Rydberg blockade on a 9-site fragment of the face-centred cubic lattice, at detuning Δ = 2

Among 9 atoms, the blockaded pairs are 1–2, 1–3, 2–3, 3–5, 4–5, 5–6, 5–7, 7–8, 7–9, 8–9. No such pair may be doubly excited. In units of half the Rabi frequency, H = −Σ σˣᵢ − Δk on the allowed configurations, where k counts excited atoms and Δ = 2. Bound the lowest energy E₀.

Bounds, including those on Hψ/ψ, ⟨k⟩ and the cliques' levels, are rounded outwards (lower ones down, upper ones up). Widths come from the printed bounds.

Keeping the blockade only inside the cliques {1,2,3}, {4,5}, {6}, {7,8,9} enlarges the space, which can only lower the energy. Each clique is then a superatom whose drive grows as √size, with lowest level −(2 + √(4 + 4×3))/2 = −3, −(2 + √(4 + 4×2))/2 > −2.733 and −(2 + √(4 + 4×1))/2 > −2.415, so E₀ ≥ −2×3 − 2.733 − 2.415 = −11.148.

Off-diagonal elements are ≤ 0, so E₀ ≥ min Hψ/ψ for any ψ > 0 (Barta). The N(k) configurations with k excitations leave at most F(k) atoms free to be excited. Take ψ = 1ᵏ. Then Hψ/ψ (last column) is lowest for an excited set that leaves the most free:
k | N | such a set | its free atoms | F | −k − 2k − F ≥
0 | 1 | {} | {1…9} | 9 | −9
1 | 9 | {4} | {1,2,3,6,7,8,9} | 7 | −10
2 | 26 | {4,6} | {1,2,3,7,8,9} | 6 | −12
3 | 28 | {1,4,6} | {7,8,9} | 3 | −12
4 | 9 | {1,4,6,7} | {} | 0 | −12
So this ψ gives E₀ ≥ −12.00. From above, ψ = 1.6ᵏ weights the rows by N×2.56ᵏ ≈ 1, 23.0, 170, 470, 387. The unrounded weights give ⟨k⟩ ≥ 3.159, so E₀ ≤ −(2 + 2/1.6)⟨k⟩ ≤ −10.26.

Now let ψ be any function of k. Barta gives E₀ ≥ −11.91 if every ratio r(k) = ψ(k+1)/ψ(k) has F(k)r(k) ≤ 11.91 − 2k − k/r(k−1). Rounding each down:
  r(0) = 11.91/9 → 1.323
  r(1) = (11.91 − 2 − 1/1.323)/7 → 1.307
  r(2) = (11.91 − 4 − 2/1.307)/6 → 1.063
  r(3) = (11.91 − 6 − 3/1.063)/3 → 1.029
and finally 11.91 − 8 − 4/1.029 ≈ 0.023 ≥ 0. This is a tridiagonal eigenproblem with squared off-diagonals (k+1)F(k) = 9, 14, 18, 12. Rayleigh's upper bound replaces F(k) by its mean (k+1)N(k+1)/N(k), giving 9, 2²×26/9 ≈ 11.6, 3²×28/26 ≈ 9.69, 4²×9/28 ≈ 5.14.

Or each excited atom brings its own factor:
atoms | neighbours | factor | true occupation ≈
4, 6 | 4: {5} | 2.27 | 0.85
1, 2, 8, 9 | 1: {2,3} | 1 | 0.25
3, 7 | 3: {1,2,5} | 1 | 0.25
5 | 5: {3,4,6,7} | 0.35 | 0.001
Of the 73 configurations, none is worse than the first of these three:
  none excited, all free: −6×1 − 2×2.27 − 0.35 ≥ −10.890
  {1} excited, {4…9} free: −2 − 1/1 − 2×2.27 − 0.35 − 3×1 ≥ −10.890
  {1,8} excited, {4,5,6} free: −4 − 2/1 − 2×2.27 − 0.35 ≥ −10.890
So E₀ ≥ −10.890, against −12.00 with one factor.

Barta's and Rayleigh's bounds, each optimized separately, with parameters counted after symmetry and widths relative to the 2.8321 that driving provably gains below −8:
  ψ(k), from the two tridiagonal eigenvalues (4 parameters): [−11.9014, −10.2916], 57%
  a factor per excited atom (4 parameters): [−10.8821, −10.8319], 1.8%
  × a function of k (7 parameters): [−10.8821, −10.8319], 1.8%
  × a factor per free atom (9 parameters): [−10.8366, −10.8321], 0.16%
  × second-neighbour pair factors (12 parameters): [−10.8344, −10.8321], 0.081%
  eigenvector (all 73 configurations): [−10.8322, −10.8321]

Eigenvectors also give E₀ ≥ −10.0441 at Δ = 1.75 and −11.6437 at 2.25. By concavity in Δ, the ground state's ⟨k⟩ lies between 4(10.8321 − 10.0441) = 3.152 and 4(11.6437 − 10.8321) = 3.2464. So a measurement finds one of the 9 maximum independent sets with probability ≥ ⟨k⟩ − 3 ≥ 0.152 (numerically 0.41).